Grand potential of free fermions on the stacked honeycomb lattice at T = 1/2

The infinite stacked honeycomb lattice has sites A and B in each cell (r₁,r₂,r₃). The bonds are A–A(0,0,1), A–B, A–B(−1,0,0), A–B(0,−1,0), B–B(0,0,1) and their translates, where a bare letter means cell 0. Spinless fermions hop with the one-particle matrix h, whose elements are −1 on every bond, with site energies 1 on A and −1 on B measured from the chemical potential. With Boltzmann's constant 1, bound W = −T ln 2 − Ω, where Ω is the grand potential per site.

Bounds are rounded outwards (lower ones down, upper ones up), and the gaps between them come from the printed numbers.

Over h's eigenvalues ε, Ω = ⟨ε⟩/2 − T⟨ln 2cosh(ε/2T)⟩. So W is the mean of g(x) = (1/2) ln cosh(√x) over the spectrum of x = h². As a sum of T ln(1 + x/ν²) over Matsubara frequencies ν, g has derivatives of alternating sign. The largest absolute row sum of h is 6, so x ≤ 36.

Summing the squares in a row of hᵏ gives the diagonal of h²ᵏ.
h²: 6×1² = 6; h⁴: 6² + 8×2² + 8×1² = 76; h⁶: 2×15² + 3×12² + 10² + 20×3² + 3×2² + 14×1² = 1188; h⁸: 76² + 6×36² + 4×28² + 6×22² + 6×8² + 12×6² + 32×4² + 6×2² + 8×1² = 20952.

For k = 0, 1, …, the moments mₖ = ⟨xᵏ⟩ begin 1, 6, 76, 1188, 20952, 400936, 8128756, 171876816. The means of (36 − x)xᵏ begin 30, 140, 1548, 21816, 353336, 6304940.

A Gauss, Radau or Lobatto rule replaces the spectrum by a few weighted nodes with the same moments up to order K, fixing none, one or both ends of x's range as nodes. The others are the roots of a polynomial that is orthogonal under the weight which vanishes at those ends. The rule integrates a Hermite interpolant of g, whose remainder has one sign, so rules with a node at 0 give lower bounds and the others upper bounds.
K = 1: Lobatto gives (5/6) g(0) + (1/6) g(36), so W ≥ 0.442.
   Gauss gives g(6), so W ≤ 0.882.
K = 2: Radau gives (10/19) g(0) + (9/19) g(38/3), so W ≥ 0.678.
   Radau gives (45/47) g(14/3) + (2/47) g(36) ≈ 0.709 + 0.113, so W ≤ 0.822.
K = 3: Lobatto gives 0.4816 g(0) + 0.5076 g(387/35) + 0.01075 g(36) ≈ 0 + 0.6684 + 0.0285, so W ≥ 0.696.
   Gauss, from the roots of 10x² − 183x + 338, gives 0.7229 g(2.084) + 0.2771 g(16.22) ≈ 0.291 + 0.462, so W ≤ 0.753.
K = 4: Radau, from the roots of 169x² − 4428x + 22626, gives 0.3934 g(0) + 0.46168 g(6.9570) + 0.1449 g(19.24) ≈ 0 + 0.4500 + 0.2676, so W ≥ 0.717.
   Radau, from the roots of 3355x² − 54720x + 82242, gives 0.67224 g(1.675) + 0.32414 g(14.64) + 0.0036181 g(36) ≈ 0.226 + 0.508 + 0.010, so W ≤ 0.744.
K = 5: Lobatto, from the roots of 41121x² − 980992x + 4439142, gives 0.37226 g(0) + 0.44263 g(6.069) + 0.18396 g(17.79) + 0.0011539 g(36) ≈ 0 + 0.393 + 0.324 + 0.003, so W ≥ 0.720.
   Gauss, from the roots of 4451x³ − 144172x² + 1100082x − 931208, gives 0.5563 g(0.9649) + 0.3594 g(10.23) + 0.084296 g(21.196) ≈ 0.1169 + 0.4505 + 0.1648, so W ≤ 0.733.

Gaps are relative to the last row's midpoint, W ≈ 0.727, and some odd K are skipped.
K | W ≥ | W ≤ | gap/W
6 | 0.7251 | 0.7308 | 0.78%
7 | 0.7258 | 0.7286 | 0.39%
8 | 0.7269 | 0.7283 | 0.19%
10 | 0.72731 | 0.72765 | 0.047%
12 | 0.727422 | 0.727507 | 0.012%
14 | 0.727448 | 0.727471 | 0.0032%
These rules and 14 exact moments took 0.2 s. The high-temperature series begins 3/2 − 19/6 + 66/5 − 4947/70 ≈ −59.14, with growing terms. At K = 8, knowing only x ≤ 72 gives W ≤ 0.7285, and having no ceiling W ≤ 0.7286, which multiply the gap by 1.1 and 1.2.

Now reverse the hopping's sign on the bonds A–A(0,0,1) and A–B and their translates.
h²: 6×1² = 6; h⁴: 6² + 2×2² + 8×1² = 52; h⁶: 10² + 2×9² + 3×8² + 2×3² + 9×2² + 32×1² = 540.
The moments become 1, 6, 52, 540, 6264, 78616, …, first differing at m₂. With the same K for both models, it takes K = 3 to prove that this lowers Ω, by W ≥ 0.790 against the old bound, W ≤ 0.753.